Casimir inequalities for the spin-1 Heisenberg comb on a J₁–J₂ backbone

Each cell n ∈ ℤ has spins aₙ and bₙ of length 1 (ħ = 1), and

H = Σₙ [aₙ·aₙ₊₁ + aₙ·bₙ + aₙ·aₙ₊₂].

Bound the ground-state energy per cell, e, in exact rationals by adding angular momenta.

Bounds and percentage ranges are rounded outwards (lower ends down, upper ends up), but a fraction's decimal after ≈ is rounded to the nearest. The gap and percentages come from the printed bounds.

Averaged over n, let x = ⟨aₙ·aₙ₊₁⟩, y = ⟨aₙ·bₙ⟩ and z = ⟨aₙ·aₙ₊₂⟩, so that e = x + y + z. A block here is two groups of spins, with one coupling inside each and one between them. The pairs in a group of total length A add up to [A(A + 1) − Σs(s + 1)]/2, and groups of lengths A ≥ B have a scalar product in [−B(A + 1), AB]. A block's lowest level, averaged over its images under the lattice's symmetries, is a linear inequality on the means, and a linear program combines these.

Single bonds give x ≥ −2, y ≥ −2 and z ≥ −2, so e ≥ −2 − 2 − 2 = −6.

Blocks of three spins:
- With a₁ + a₃ of length 0, 1 or 2, a₂·(a₁ + a₃) + 2 a₁·a₃ is at least 0 − 4 = −4, −2 − 2 = −4 or −3 + 2 = −1, so x + z ≥ −2 (the last optimum had −4).
Then e = (x + z) + y ≥ −2 − 2 = −4. An optimal point is x = −1, y = −2, z = −1.

Blocks of up to four spins:
- With a₂ + a₃ of length 0, 1 or 2, 2 (a₁ + a₄)·(a₂ + a₃) + 3 a₂·a₃ is at least 0 − 6 = −6, −6 − 3 = −9 or −12 + 3 = −9, so 7x + 4z ≥ −9 (was −11).
- a₁·(b₁ + a₃) ≥ −1×(2 + 1), so y + z ≥ −3.
Then e = (1/7)(7x + 4z) + (4/7)y + (3/7)(y + z) ≥ −9/7 − 8/7 − 9/7 = −26/7 ≈ −3.7143. An optimal point is x = −5/7, y = −2, z = −1. Such blocks of five or six gain nothing in x, y and z alone.

Bring in the uncoupled p = ⟨aₙ·bₙ₊₁ + bₙ·aₙ₊₁⟩/2, which must cancel in the end:
- With a₁ + b₂ + a₃ of length 0, 1, 2 or 3, 2 a₂·(a₁ + b₂ + a₃) + a₁·b₂ + a₁·a₃ + b₂·a₃ is at least 0 − 3 = −3, −4 − 2 = −6, −6 + 0 = −6 or −8 + 3 = −5, so 4x + 2y + z + 2p ≥ −6.
- With a₁ + a₃ of length 0, 1 or 2, −b₂·(a₁ + a₃) + a₁·a₃ is at least 0 − 2 = −2, −1 − 1 = −2 or −2 + 1 = −1, so z − 2p ≥ −2.
Then e = (1/4)(4x + 2y + z + 2p) + (1/2)(y + z) + (1/4)(z − 2p) ≥ −3/2 − 3/2 − 1/2 = −7/2 = −3.5. An optimal point is x = −1/2, y = −2, z = −1, p = 1/2.

Bring in the uncoupled q = ⟨aₙ·bₙ₊₂ + bₙ·aₙ₊₂⟩/2, which must cancel in the end:
- With b₁ + a₂ + a₃ of length 0, 1, 2 or 3, 3 a₁·(b₁ + a₂ + a₃) + b₁·a₂ + b₁·a₃ + a₂·a₃ is at least 0 − 3 = −3, −6 − 2 = −8, −9 + 0 = −9 or −12 + 3 = −9, so 4x + 3y + 3z + p + q ≥ −9.
- With a₂ + a₃ of length 0, 1 or 2, −2 b₁·(a₂ + a₃) + a₂·a₃ is at least 0 − 2 = −2, −2 − 1 = −3 or −4 + 1 = −3, so x − 2p − 2q ≥ −3.
Then e = (2/9)(4x + 3y + 3z + p + q) + (1/9)(x − 2p − 2q) + (1/3)(y + z) ≥ −2 − 1/3 − 1 = −10/3 ≈ −3.3333. An optimal point is x = −1/3, y = −2, z = −1, p = 1/3, q = 1.

All two-group blocks of up to six among nine consecutive spins (ordered a₁, b₁, a₂, …), with 13 unknowns, give e ≥ −159/49 ≈ −3.2449 from 9 inequalities, a separate certificate that is not printed. The uncoupled p and q were picked with hindsight, by trying subsets of the means in this program's certificate.

From above, take products of blocks in which two groups at full length are coupled to their least total spin. The projection theorem gives the moments, and a bond between blocks has their product. Periods of 1, 2, 3 and 4 cells were searched.
- Single spins, repeated every four cells: point a₁, a₂, b₃, b₄ up and b₁, b₂, a₃, a₄ down. Then x = (2×1 − 2×1)/4 = 0, y = −1 and z = −1, so e ≤ −2.
- Pairs: nothing lower was found.
- Up to five spins, repeated every two cells: couple a₁ + b₂ (spin 2) with b₁ + a₂ (spin 2) to a singlet, so that, for example, ⟨a₁·b₁⟩ = −3/2. Then x = (−3/2 + 0)/2 = −3/4, y = −3/2 and z = 0, so e ≤ −9/4 = −2.25.

Numerically, locally translation-invariant density matrices on 7 spins certify e ≥ −3.021 (0.9 s for the best cluster tried), and a matrix-product state of bond dimension 32 certifies e ≤ −2.723 (2 s). The gap between the rational bounds −159/49 (from all two-group blocks) and −9/4 is 0.995, about 37% of |e| ≈ 2.723. By the numerical bounds, the rational lower bound's own error is 22 to 53% of that gap.

The matrix-product state has x = −0.3116, y = −1.6397, z = −0.7724, p = 0.2639 and q = 0.6560 (uncertified). Its excess over −10/3, which includes its own error, is the sum of each inequality's slack times its multiplier:

inequality | slack | multiplier | product
4x + 3y + 3z + p + q ≥ −9 | 1.4372 | 2/9 | 0.3194
x − 2p − 2q ≥ −3 | 0.8486 | 1/9 | 0.0943
y + z ≥ −3 | 0.5879 | 1/3 | 0.1960

These products, from the rounded means, add up to 0.6097.

With coupling J on the z bonds, e = x + y + Jz. Keep to coupled pairs. Other blocks then matter too:
- a₁·(b₁ + a₂) ≥ −1×(2 + 1), so x + y ≥ −3.
- a₃·(a₁ + b₃ + a₅) ≥ −1×(3 + 1), so y + 2z ≥ −4.
- a₃·(a₁ + a₅) ≥ −1×(2 + 1), so z ≥ −3/2.

J | optimal x, y, z | e ≥
0 to 4/7 | −1, −2, −1/2 | −3 − (1/2)J
4/7 to 18/7 | −5/7, −2, −1 | −19/7 − J
18/7 to 4 | −3/7, −1, −3/2 | −10/7 − (3/2)J